Weighted clusters for the spin-1 bilinear-biquadratic model on the centred pyrochlore lattice, J = (−1, −0.8), b = 4

Spins 1 sit on the infinite centred pyrochlore lattice (an extra site inside every tetrahedron). Its 3D cell has six sites (A1 to A4, B1, B2), and A2(0,1,0) is A2 shifted by (0,1,0) cells. Each cell's 20 bonds form two symmetry classes:
class 1, J₁ = −1: A1–A2, A1–A2(0,1,0), A1–A3, A1–A3(1,0,0), A1–A4, A1–A4(0,0,−1), A2–A3, A2–A3(1,−1,0), A2–A4, A2–A4(0,−1,−1), A3–A4, A3–A4(−1,0,−1) (making a connected net)
class 2, J₂ = −0.8: A1–B1, A1–B2, A2–B1(0,−1,0), A2–B2, A3–B1(−1,0,0), A3–B2, A4–B1(0,0,1), A4–B2 (spokes, making a connected net)
H = Σ J [Sᵢ·Sⱼ + b (Sᵢ·Sⱼ)²] counts each bond once, with b = 4 and ħ = 1. Bound the ground-state energy per site, e.

Bounds are rounded outwards (lower ones down, upper ones up). Gaps and percentages come from the printed numbers.

Let c₁, c₂ be the means of ⟨S·S⟩ over each class and q₁, q₂ those of ⟨(S·S)²⟩ over each class. Then e = −2c₁ − (16/15)c₂ − 8q₁ − (64/15)q₂. One bond has S·S = −2, −1, 1 at total spin 0, 1, 2, with levels −14, −3, −5 in class 1; −11.2, −2.4, −4 in class 2. Term by term, e ≥ −2 × 14 − (4/3) × 11.2 > −42.9334.

Any state bounds e from above. These repeat a unit along the given cell vectors, perhaps with commuting or disjoint gates on top, so that interval arithmetic can evaluate them on the infinite lattice.
optimized unit | repeated by | e ≤
six unentangled spins | (1,0,0) (0,1,0) (0,0,1) | −24.5333
one 10-site and one 8-site cluster | (1,1,3) (1,0,0) (0,1,0) | −25.2921
one 10-site and one 8-site cluster joined by five 3-site gates | (1,1,3) (1,0,0) (0,1,0) | −25.5681

For Anderson's cluster bound, spread one cell's total couplings, −12 for c₁, −6.4 for c₂, −48 for q₁ and −25.6 for q₂, over the matching terms in a cluster, to make an operator W. Averaged over its symmetry copies, ⟨W⟩ = 6e in the ground state, so e ≥ λ/6 for its lowest eigenvalue λ. The weights can be tuned, and other terms added with weights that cancel over equivalent places, since neither changes that average. These are six of 37 clusters tried with tuned weights, each the best trade-off of bound and simplicity in its size range, except V, picked as a weaker contrast:
I, B1 with three of its four neighbours: B1, A2(0,1,0), A3(1,0,0), A4(0,0,−1)
II, B1 with its four neighbours: B1, A1, A2(0,1,0), A3(1,0,0), A4(0,0,−1)
III, A1 with six of its eight neighbours: A1, B1, A2(0,1,0), A3(1,0,0), A4(0,0,−1), B2, A2
IV, B1 with its four neighbours and three further sites: B1, A1, A2(0,1,0), A3(1,0,0), A4(0,0,−1), A2, A3, A4
V, a class-1 tetrahedron with four of its 17 neighbours: A1, A2, A3, A4, B1, B1(−1,0,0), B1(0,−1,0), B1(0,0,1)
VI, A1 with its eight neighbours: A1, B1, B2, A2, A3, A4, A2(0,1,0), A3(1,0,0), A4(0,0,−1)

The table has certified lower bounds on e, with the number of free weights in brackets. The gap is from a row's best bound to the best trial state's energy, relative to 9.2125, that state's depth below the infinite-temperature energy −736/45.
cluster | sites | bonds by class | equal weights | tuned weights | added pair terms | added four-site terms | gap | seconds
I | 4 | 3+3 | −30.6667 | none free | none free | none free | 55% | <0.1
II | 5 | 6+4 | −28.2303 | none free | none free | none free | 29% | <0.1
III | 7 | 7+6 | −28.0493 | −27.2849 (16) | −27.2848 (20) | −27.2829 (46) | 19% | 3
IV | 8 | 12+4 | −28.2535 | −27.1695 (8) | none free | −27.1620 (18) | 17% | 2
V | 8 | 6+4 | −28.4806 | none free | none free | none free | 32% | 0.1
VI | 9 | 12+8 | −27.5845 | −26.7466 (4) | none free | not run | 13% | 1
On VI, tuned weights close 42% of the gap from −27.5845 and added pair terms none. The 7 sites of III beat the 8 of V by 1.1977.

Number the sites of VI from 1 to 9. Each row's terms share its weight evenly.
for | terms | equal weight | mean in a ground state of that W | tuned weight
c₁ | 1–4, 1–5, 1–6, 1–7, 1–8, 1–9 | −6 | −0.240 | −35.1
c₁ | 4–5, 4–6, 5–6, 7–8, 7–9, 8–9 | −6 | −0.491 | 23.1
c₂ | 1–2, 1–3 | −1.6 | −0.195 | −10.9
c₂ | 2–7, 2–8, 2–9, 3–4, 3–5, 3–6 | −4.8 | −0.447 | 4.5
q₁ | 1–4, 1–5, 1–6, 1–7, 1–8, 1–9 | −24 | 2.166 | −69.8
q₁ | 4–5, 4–6, 5–6, 7–8, 7–9, 8–9 | −24 | 2.491 | 21.8
q₂ | 1–2, 1–3 | −6.4 | 2.131 | −25.5
q₂ | 2–7, 2–8, 2–9, 3–4, 3–5, 3–6 | −19.2 | 2.445 | −0.1
Equal weights let q₁ be 2.166 on 1–4 but 2.491 on the equivalent 4–5. Tuning gives these two terms the weights −12 and 3.6, and both means become 2.216 in a mixture of the tuned W's lowest states. For total Sᶻ = 0, 1, 2, 3, 4, W's lowest levels are −160.4791, −160.4791, −158.9922, −156.2047, −151.4478, and no other sector goes below the least of them. With these rounded weights, interval Cholesky factorization proves W ≥ −160.4791, so e ≥ −26.7466.

So −26.7466 ≤ e ≤ −25.5681, which is 1.0348 to 2.2133 below the unentangled state's −24.5333.
uncertified mean | optimum of cluster VI | best trial state | difference × coefficient in e
c₁ | −0.2311 | −0.1652 | −0.1318
c₂ | −0.3074 | −0.2155 | −0.0980
q₁ | 2.2160 | 2.1031 | 0.9032
q₂ | 2.2989 | 2.1806 | 0.5047
The last column adds up to 1.1781, which differs from cluster VI's gap of 1.1785 owing to rounding.

Retuning cluster IV, without added terms, at other values of b gives these bounds, beside its uncertified means:
b | e ≥ | c₁ | c₂ | q₁ | q₂
1 | −6.1334 | 0.17 | 0.17 | 1.83 | 1.83
2 | −13.1432 | −0.28 | −0.29 | 2.28 | 2.29
3 | −20.1556 | −0.28 | −0.31 | 2.28 | 2.31
5 | −34.1842 | −0.28 | −0.32 | 2.27 | 2.32
6 | −41.1991 | −0.27 | −0.32 | 2.27 | 2.32
8 | −55.2296 | −0.27 | −0.32 | 2.27 | 2.32
Used as a trial state at another b, the original ground state has energy e + (−2q₁ − (16/15)q₂)(b − 4), which can't be below that row's bound. Since e ≤ −25.5681, b = 8 gives 2q₁ + (16/15)q₂ ≤ (−55.2296 + 25.5681)/(−4) ≤ 7.416 and b = 1 gives 2q₁ + (16/15)q₂ ≥ (−6.1334 + 25.5681)/3 ≥ 6.478.